Onsager's lower bound for At⁸⁺

The astatine ion At⁸⁺ has 77 electrons and a fixed nucleus, with H = Σᵢ(−½∇ᵢ² − 85/rᵢ) + W (continuum, nonrelativistic, atomic units), where W sums 1/rᵢⱼ over 2926 pairs. Bound its lowest energy E by replacing W with a one-electron potential.

Bounds are rounded outwards (lower ones down, upper ones up). Gaps and percentages come from the printed numbers.

The Hartree–Fock determinant [Xe] 4f¹⁴ 5d⁹ ²D gives E ≤ −21251. Its repulsion, 7730, is a spherical Hartree energy of 8107 less X = 377 for exchange and self-interaction. Dropping W leaves hydrogenic shells with 2, 8, 18, 32 and 17 electrons, so E ≥ −85²(2/2 + 8/8 + 18/18 + 32/32 + 17/50) ≥ −31357.

Smear each electron into a unit cloud ∝ exp(−|x − xᵢ|²/s²). By Newton's theorem two clouds repel by at most 1/rᵢⱼ, and the 77 clouds minus any screening charge σ have positive Coulomb energy, a square that we drop. If σ is a sum of Gaussians with charges q and radii a,

W ≥ Σᵢu(rᵢ) − D,  u(r) = Σq erf(r/√(a² + s²))/r − 1/(√(2π)s),  D = ΣΣqq′/√(π(a² + a′²)).

The electrons are now independent, so E is at least the sum of the 77 lowest levels of −½∇² − 85/r + u, less D. One Gaussian, with q = 59.5, a = 0.21 and s = 0.059, makes u = 59.5 erf(r/√0.047581)/r − 1/(0.059√(2π)) and D = 59.5²/(0.21√(2π)) ≤ 6725.51. Sturm counts bound the levels from below, per electron: 1s² −3312.37, 2s² −614.08, 2p⁶ −610.75, 3s² −153.43, 3p⁶ −147.74, 3d¹⁰ −135.41, 4s² −52.85, 4p⁶ −49.12, 4d¹⁰ −41.25, 5s² −30.68, 5p⁶ −29.14, 4f¹⁴ −29.05, 5d⁹ −26.06, so E ≥ −15755.16 − 6725.51 ≥ −22481.

Mean radii run from 0.018 to 1.1, so let each electron take, at each r, the allowed s that makes u largest. Each row refits the parameters (the first four rows start from the later ones), and its gap is measured from −21251.

Gaussians in σ | total charge | allowed widths | E ≥ | gap | gap/X | seconds
1 | 59.5 | 0.059 | −22481 | 1230 | 3.26 | 0.5
4 | 77.1 | 0.047 | −22018 | 767 | 2.03 | 0.5
5 | 76.98 | 0.028, 0.096 | −21753 | 502 | 1.33 | 0.8
5 | 77.1 | 0.021, 0.049, 0.13 | −21687 | 436 | 1.16 | 1
1 | 59.2 | all | −22253 | 1002 | 2.66 | 0.4
2 | 70.9 | all | −21687 | 436 | 1.16 | 0.4
3 | 74.7 | all | −21630 | 379 | 1.01 | 1
4 | 76.8 | all | −21617 | 366 | 0.971 | 1
5 | 76.9 | all | −21616 | 365 | 0.968 | 2

Of the first row's gap, more Gaussians alone remove 38%, free widths alone 19%, and both 70%.

With the single width 0.047, (q, a) = (5, 0.054), (15.6, 0.11), (33.2, 0.3), (23.3, 0.8) gives D ≤ 7658.97 and, per electron, the lower bounds 1s² −3242.46, 2s² −569.30, 2p⁶ −559.50, 3s² −143.64, 3p⁶ −135.79, 3d¹⁰ −117.93, 4s² −41.11, 4p⁶ −37.28, 4d¹⁰ −29.41, 4f¹⁴ −18.23, 5s² −16.71, 5p⁶ −15.33, 5d⁹ −12.89, so E ≥ −14358.47 − 7658.97 ≥ −22018.

The last row's (q, a) = (1.5, 0.016), (4.9, 0.044), (14.4, 0.11), (33.4, 0.3), (22.7, 0.78) gives D ≤ 8038.84 (the unrounded sum of self-energies near 56.1, 218, 752, 1483, 264 and cross terms near 177, 219, 188, 49.2, 672, 609, 161, 1698, 468, 1024). At a few radii, with one term for each Gaussian and the smeared electron's self-energy last, adding the terms as rounded:

r | best s | u(r) | screened charge 85 − ru
0.01 | 0.012 | 78 + 119 + 146 + 125 + 33 − 33 = 468 | 80.3
0.03 | 0.018 | 46 + 103 + 142 + 125 + 33 − 22 = 427 | 72.2
0.1 | 0.037 | 15.0 + 48.3 + 111.9 + 120.3 + 32.6 − 10.8 = 317.3 | 53.3
0.3 | 0.087 | 5.0 + 16.3 + 47.9 + 91.9 + 31.1 − 4.6 = 187.6 | 28.7
1 | 0.31 | 1.50 + 4.90 + 14.40 + 33.37 + 20.61 − 1.29 = 73.49 | 11.5
3 | 1.2 | 0.50 + 1.63 + 4.80 + 11.13 + 7.54 − 0.33 = 25.27 | 9.2

Its lowest levels, beside those of the bare nucleus:

subshell | electrons | −85²/2n² | level ≥ | running sum
1s | 2 | −3613 | −3159.94 | −6319.88
2s | 2 | −903 | −545.64 | −7411.16
2p | 6 | −903 | −528.09 | −10579.70
3s | 2 | −401 | −137.34 | −10854.38
3p | 6 | −401 | −128.58 | −11625.86
3d | 10 | −401 | −111.82 | −12744.06
4s | 2 | −226 | −35.93 | −12815.92
4p | 6 | −226 | −31.93 | −13007.50
4d | 10 | −226 | −24.38 | −13251.30
4f | 14 | −226 | −13.98 | −13447.02
5s | 2 | −145 | −10.30 | −13467.62
5p | 6 | −145 | −8.81 | −13520.48
5d | 9 | −145 | −6.23 | −13576.55

So E ≥ −13576.55 − 8038.84 ≥ −21616, and the gap of 365 is 1.7% of the upper bound's size and 4.7% of the repulsion. Deleting each Gaussian in turn, without refitting, costs 55, 289, 1126, 1974 and 297.

Evaluating each step in the determinant splits the gap (uncertified):

source | first row | last row
smearing | 496 | 157
square: clouds about their spherical mean | 288 | 203
square: that mean minus σ | 357 | 1
the rest: orbital relaxation, mesh and rounding | 89 | 4

The hole energy, u minus the potential of σ, stands in for exchange. Per electron:

orbital | ⟨r⟩ | s there | exchange | hole energy | ratio
1s | 0.018 | 0.014 | −29.9 | −45.9 | 1.5
2s | 0.075 | 0.031 | −12.4 | −21.6 | 1.7
2p | 0.063 | 0.027 | −12.3 | −23.9 | 1.9
3s | 0.19 | 0.061 | −6.31 | −11.4 | 1.8
3p | 0.18 | 0.058 | −6.18 | −12.0 | 1.9
3d | 0.15 | 0.050 | −6.02 | −12.7 | 2.1
4s | 0.41 | 0.11 | −3.38 | −6.12 | 1.8
4p | 0.41 | 0.11 | −3.23 | −6.17 | 1.9
4d | 0.41 | 0.11 | −2.95 | −6.09 | 2.1
4f | 0.41 | 0.11 | −2.49 | −5.82 | 2.3
5s | 0.88 | 0.27 | −1.36 | −2.68 | 2.0
5p | 0.92 | 0.29 | −1.22 | −2.55 | 2.1
5d | 1.1 | 0.35 | −0.925 | −2.20 | 2.4

Summed over the determinant's electrons, hole energies overshoot exchange by 32, 88, 112, 101 and 22 in shells n = 1, 2, 3, 4 and 5. The gap is 64 times the 5d orbital's binding energy, 5.71, far too coarse for ionization energies.